The best shape of cluster for the attractive Hubbard model on the Shastry–Sutherland lattice at n = 1

Spin-½ electrons move on an infinite two-dimensional lattice with sites A, B, C and D in each cell. Each cell's bonds, with the far end's cell offset in brackets, are of two types:
  α (sides): A–B, A–C, B–D, C–D, B–A(1,0), D–C(1,0), C–A(0,1), D–B(0,1), with t = 1
  β (dimers): A–D, B–C(1,−1), with t = 1.4
Each site has five bonds.

  H = −Σ_bonds t T_ij + Σ_sites U d_i,

with T_ij = Σ_σ (c†_iσ c_jσ + h.c.), n_i = n_i↑ + n_i↓ and d_i = n_i↑ n_i↓. Here U = −4. There is n = 1 electron per site, and e is the ground-state energy per site.

Which of these clusters of five sites gives the highest lower bound on e? Sites are named by position, so B10 is site B of cell (1,0).
  (a) B01 D01 C10 D10 B11
  (b) A00 D00 B01 A11 D11
  (c) A00 B00 D00 A01 B01
  (d) B00 C00 D00 B01 C10
  (e) A00 B00 C00 D00 A01
  (f) A00 B00 C00 D00 B01
  (g) A00 B00 D00 A10 C10
  (h) A01 B01 C01 D01 C10
  (i) A00 B00 D00 B01 C10

Bounds are rounded outwards (lower ones down, upper ones up), and a tiny safety margin can shift even round values. Gaps come from the printed numbers.

Averaging a ground state over the lattice's symmetries keeps its energy and gives equivalent terms equal means. All sites are equivalent. So if a cluster operator h has the same total coefficient, for each type of term, as one cell of H − μ Σ n_i, then 4e − 4μ = ⟨h⟩, which is at least the lowest level λ of h over all sectors of particle number and Sᶻ. Each bound has its own best μ, and a cluster's means refer to a mixture of the lowest states of h with the right density. A cell has eight α bonds and two β bonds, so with the sites numbered as listed, equal weights are:
cluster | bonds | shape | weight of a bond (α, β) | of a site
(a) | α 12 34 45, β 13 | path | 8/3, 2 | 4/5
(b) | α 23 34, β 12 45 | path | 4, 1 | 4/5
(c) | α 12 23 35 45, β 13 | triangle, two dangling sites | 2, 2 | 4/5
(d) | α 13 23 34 35, β 45 | triangle, two dangling sites | 2, 2 | 4/5
(e) | α 12 13 24 34 35, β 14 | two triangles, one dangling site | 8/5, 2 | 4/5
(f) | α 12 13 24 34 45, β 14 | two triangles, one dangling site | 8/5, 2 | 4/5
(g) | α 12 23 24 35 45, β 13 | triangle, 4-ring | 8/5, 2 | 4/5
(h) | α 12 13 24 34, β 14 25 | two triangles, one dangling site | 2, 1 | 4/5
(i) | α 12 23 34 35, β 13 45 | two triangles | 2, 1 | 4/5

Upper bounds come from trial states. Uncorrelated sites, filled at random so as to minimize just the on-site terms, have energy −2. A BCS state (on-site pair amplitudes up to 0.26) gives e ≤ −3.1627. Separate strips holding 13/15 of the bonds, in matrix-product states of bond dimension 120, give e ≤ −3.1474. A gap is the distance from a lower bound to −3.1627, relative to the energy −2 + 3.1627 = 1.1627 gained over the uncorrelated sites.

Each bound is at its best μ. N lists the particle numbers in one optimal mixture, with uncertified probabilities.
cluster | equal weights | optimized weights | gap | N | seconds
(a) | −4.8489 | −4.7257 | 134% | 4 (0.455), 5 (0.089), 6 (0.456) | 0.2
(b) | −4.8420 | −4.7198 | 134% | 4 (0.424), 5 (0.152), 6 (0.424) | 0.1
(c) | −4.3939 | −4.0363 | 75% | 4 (0.423), 5 (0.154), 6 (0.423) | 0.3
(d) | −4.4065 | −3.9385 | 67% | 4 (0.517), 5 (0.037), 6 (0.401), 7 (0.019), 8 (0.026) | 0.2
(e) | −4.1411 | −3.7251 | 48% | 4 (0.41), 5 (0.18), 6 (0.41) | 0.2
(f) | −4.0534 | −3.6808 | 45% | 4 (0.397), 5 (0.207), 6 (0.396) | 0.3
(g) | −4.1907 | −3.9031 | 64% | 4 (0.497), 5 (0.006), 6 (0.497) | 0.3
(h) | −3.9971 | −3.7122 | 47% | 4 (0.42), 5 (0.16), 6 (0.42) | 0.2
(i) | −4.1026 | −3.8791 | 62% | 4 (0.50), 6 (0.50) | 0.2

Cluster (f) is best after optimization, while with equal weights (h) is best. Here a cluster with more bonds always gives the better optimized bound. Reweighting helps (d) most, by 0.4680.

The weights of (a), at μ = −2, round to
  h = −1.4 T_12 − 4.13 T_34 − 2.47 T_45 − 2.8 T_13 − 3.99 d_1 + 0.4 d_2 − 5.38 d_3 − 6.77 d_4 − 0.26 d_5 + 1.99 n_1 − 0.2 n_2 + 2.69 n_3 + 3.39 n_4 + 0.13 n_5.
With 0, 1, 2, … electrons the lowest levels are about 0.00, −2.99, −8.01, −9.22, −10.903, −10.902, −10.903, −9.22, −8.01, −2.99, 0.00. The proved minimum gives e ≥ [−10.9028 − 2 × 4]/4 = −4.7257.

The weights of (h), at μ = −0.9, round to
  h = −4.37(T_12 + T_24)/2 − 3.63(T_13 + T_34)/2 − 2.33 T_14 − 0.47 T_25 − 9.48(d_1 + d_4)/2 − 4.74 d_2 − 1.93 d_3 + 0.15 d_5 + 1.18(n_1 + n_4)/2 + 1.94 n_2 + 0.61 n_3 − 0.13 n_5.
The levels are about 0.00, −4.52, −10.64, −10.88, −11.243, −11.249, −11.254, −11.16, −11.10, −9.30, −8.80. The proved minimum gives e ≥ [−11.2536 − 0.9 × 4]/4 = −3.7134. A separate certificate, not shown, has less rounded coefficients, and its own minimum over all particle numbers gives −3.7122.

For (f), at μ = −1.16, h is the sum over rows of the coefficient times the average of the operators.
operators | equal share | mean at equal shares (uncertified) | optimized coefficient, rounded
T_ij on α bonds, total −8:
  T_12, T_13 | 2/5 | 0.96 | −3.11
  T_24, T_34 | 2/5 | 0.78 | −4.08
  T_45 | 1/5 | 0.90 | −0.81
d_i, total −16:
  d_1 | 1/5 | 0.18 | −4.99
  d_2, d_3 | 2/5 | 0.30 | −1.94
  d_4 | 1/5 | 0.17 | −9.25
  d_5 | 1/5 | 0.84 | 0.18
n_i, total 4.64:
  n_1 | 1/5 | 0.76 | 0.84
  n_2, n_3 | 2/5 | 0.84 | 0.72
  n_4 | 1/5 | 0.74 | 3
  n_5 | 1/5 | 1.82 | 0.08
The terms that leave no choice add −2.8 T_14.
The levels are about 0.00, −3.98, −10.00, −10.03, −10.083, −10.085, −10.082, −9.60, −9.26, −7.66, −6.72. The proved minimum gives e ≥ [−10.0854 − 1.16 × 4]/4 ≥ −3.6814. A separate certificate with less rounded coefficients gives −3.6808. Equal weights let ⟨n_5⟩ exceed ⟨n_4⟩ by 1.08, and the optimum brings both to about 1.00.

The gap 0.5181 of (f) splits among the terms of H by the difference of their uncertified means:
term | coefficient per site | mean in the bound | in the best trial state | part of the gap
T_ij on α bonds | −2 | 0.8089 | 0.5922 | 0.4334
T_ij on β bonds | −0.7 | 0.9735 | 1.0159 | −0.0297
d_i | −4 | 0.3454 | 0.3168 | 0.1144

Two shapes can share H, each adding its own λ. Pairing (f) with (a), (b), (c), (d), (e), (g), (h) or (i) gains nothing at this precision.

Result: −3.6808 ≤ e ≤ −3.1627, a gap of 45%. The lower bound comes from the separate certificate for cluster (f).

With U set to zero, the optimized bounds become (a) −3.6138, (b) −3.6138, (c) −2.8085, (d) −2.7001, (e) −2.4414, (f) −2.4414, (g) −2.7001, (h) −2.4346 and (i) −2.7001, so now (h) is best.